Sturmian bounds for HeH₁₀¹¹⁺ as a capped pentagonal prism

Nuclei 1–5 (charge 1) are at height z = 0.48, 0.68 from the z axis, at azimuths 0°, 72°, …, 288°; nuclei 6–10 (charge 1) are at height z = −0.48, 0.68 from the z axis, at azimuths 0°, 72°, …, 288°; nucleus 11 (charge 2) is at (0,0,0.96). They are held fixed. An electron in ℝ³, at distances r₁, …, r₁₁ from them, has H = −½Δ − 1/r₁ − … − 1/r₁₀ − 2/r₁₁ in atomic units. We enclose its ground energy E.

Bounds are rounded outwards (lower ones down, upper ones up), and the ratios Mv/v up for E's lower bound and down for its upper one. Gaps and percentages of −E come from the printed bounds.

The point group C₅v makes the sites within {1–5} and {6–10} equivalent. The table gives the distances Rᵢⱼ, the potential of the other charges Zⱼ, and ⟨H⟩ (rounded up) in each nucleus's own 1s orbital. Distances, overlaps and matrices are shown rounded, but used unrounded.
site | to 1–5 | to 6–10 | to 11 | Σ Zⱼ/Rᵢⱼ | 1s energy
1 | 0.799 (×2), 1.29 (×2) | 0.96, 1.25 (×2), 1.61 (×2) | 0.832 | 10.3 | −8.10
6 | 0.96, 1.25 (×2), 1.61 (×2) | 0.799 (×2), 1.29 (×2) | 1.59 | 9.19 | −7.65
11 | 0.832 (×5) | 1.59 (×5) | – | 9.15 | −10.5
Site 11 gives E ≤ −10.5, and merging all 12 units of charge gives E ≥ −72.

In the inner product of −½Δ + k²/2, k/rᵢ = Σₙ Pᵢₙ/n, where Pᵢₙ projects on the n² Sturmians of shell n about site i (hydrogen orbitals, all with exponent k). So H ≥ −k²/2 exactly when K = Σ ZᵢPᵢₙ/n is at most k (Birman–Schwinger). Past shell N, replacing 1/n by 1/(N+1) raises K and gives a lower bound on E, while replacing it by 0 gives an upper bound. As Σₙ Pᵢₙ = 1, either leaves a finite matrix.

For N = 1, K ≤ 6 + ½Σ ZᵢPᵢ₁, and that sum's nonzero eigenvalues are those of Mᵢⱼ = S(Rᵢⱼ)Zⱼ, with the overlap S(R) = (1+kR)e^(−kR). For a positive v, the top one lies between the least and greatest (Mv)ᵢ/vᵢ (Collatz–Wielandt). At k = 7.1, S(0.799) = 0.023, S(0.832) = 0.019, S(0.96) = 0.0086, S(1.25) = 0.0014, S(1.29) = 0.0010 and the rest are under 0.0005. Here are M, with its columns summed over equivalent sites, and a v:
M | 1–5 | 6–10 | 11 | v | Mv/v
1 | 1.048 | 0.012 | 0.037 | 1 | 1.097
6 | 0.012 | 1.048 | <0.001 | 1 | 1.060
11 | 0.094 | 0.001 | 2 | 1 | 2.095
So K ≤ 6 + 2.095/2 ≤ 7.1, and E ≥ −25.205.
For the upper bound, K ≥ Σ ZᵢPᵢ₁. At k = 2.95, S(0.799) = 0.318, S(0.832) = 0.297, S(0.96) = 0.226, S(1.25) = 0.118, S(1.29) = 0.106, S(1.59) = 0.052 and S(1.61) = 0.050. Here are M, with its columns summed over equivalent sites, and a v:
M | 1–5 | 6–10 | 11 | v | Mv/v
1 | 1.847 | 0.560 | 0.593 | 2 | 3.017
6 | 0.560 | 1.847 | 0.104 | 1 | 3.279
11 | 1.483 | 0.260 | 2 | 3 | 3.075
So K reaches 3.017 ≥ 2.95, and E ≤ −4.35125.

More shells, with k tuned, give these bounds in interval arithmetic. Only functions invariant under C₅v are needed, as the ground state is positive.
N | functions | tail 12/(N+1) | lower | upper | gap/(−E) | time
1 | 3 | 6 | −24.6 | −4.5 | 168% | 20 ms
2 | 11 | 4 | −14.9 | −7.6 | 61% | 20 ms
3 | 26 | 3 | −12.6 | −10.0 | 22% | 20 ms
4 | 50 | 12/5 | −12.14 | −11.41 | 6.1% | 20 ms
6 | 134 | 12/7 | −12.022 | −11.928 | 0.78% | 40 ms
8 | 282 | 4/3 | −12.004 | −11.968 | 0.30% | 70 ms
12 | 837 | 12/13 | −11.995 | −11.982 | 0.11% | 0.7 s
16 | 1856 | 12/17 | −11.9924 | −11.9871 | 0.044% | 4.1 s
From N = 8 to 16 the gap falls like N^−2.8. The upper bound passes site 11's −10.5 by N = 4. An uncertified Ritz calculation in 518 Gaussians gives −11.9902.

A cut only misprices the weight beyond it. Here, uncertified, are the N = 16 trial state's weights ⟨Pᵢₙ⟩ in percent, the Gaussians' ⟨1/rᵢ⟩ = −∂E/∂Zᵢ, and the same derivative of the N = 2 lower bound.
site | n=1 | 2 | 3 | 4 | 5 | 6 | n>6 | ⟨1/rᵢ⟩ | at N=2
1 | 11.5 | 33.0 | 37.7 | 14.7 | 1.7 | 0.5 | 0.9 | 1.31 | 1.79
6 | 2.3 | 11.0 | 26.2 | 32.4 | 19.3 | 5.0 | 3.8 | 0.874 | 1.60
11 | 30.0 | 36.3 | 24.5 | 7.4 | 1.2 | 0.3 | 0.3 | 1.72 | 4.54
So ⟨−½Δ⟩ ≈ −11.99 + 5×1.31 + 5×0.874 + 2×1.72 ≈ 2.4. Cutting only some sites from 12 shells to 2 drops the lower bound from −12.00 to −13.63 for {6–10} (14% of −E), −12.32 for {1–5} (2.7%) and −12.06 for {11} (0.50%).

Taking one nucleus away, with the others fixed, releases its repulsion less the rise in E:
removed | N | new E | repulsion lost | net energy released
1 | 8 | [−10.791, −10.757] | [10.3353, 10.3354] | [9.099, 9.140]
6 | 8 | [−11.173, −11.135] | [9.1883, 9.1884] | [8.330, 8.375]
11 | 16 | [−9.4592, −9.4574] | [18.2937, 18.2938] | [15.7587, 15.7659]
Losing nucleus 11 provably releases most among these.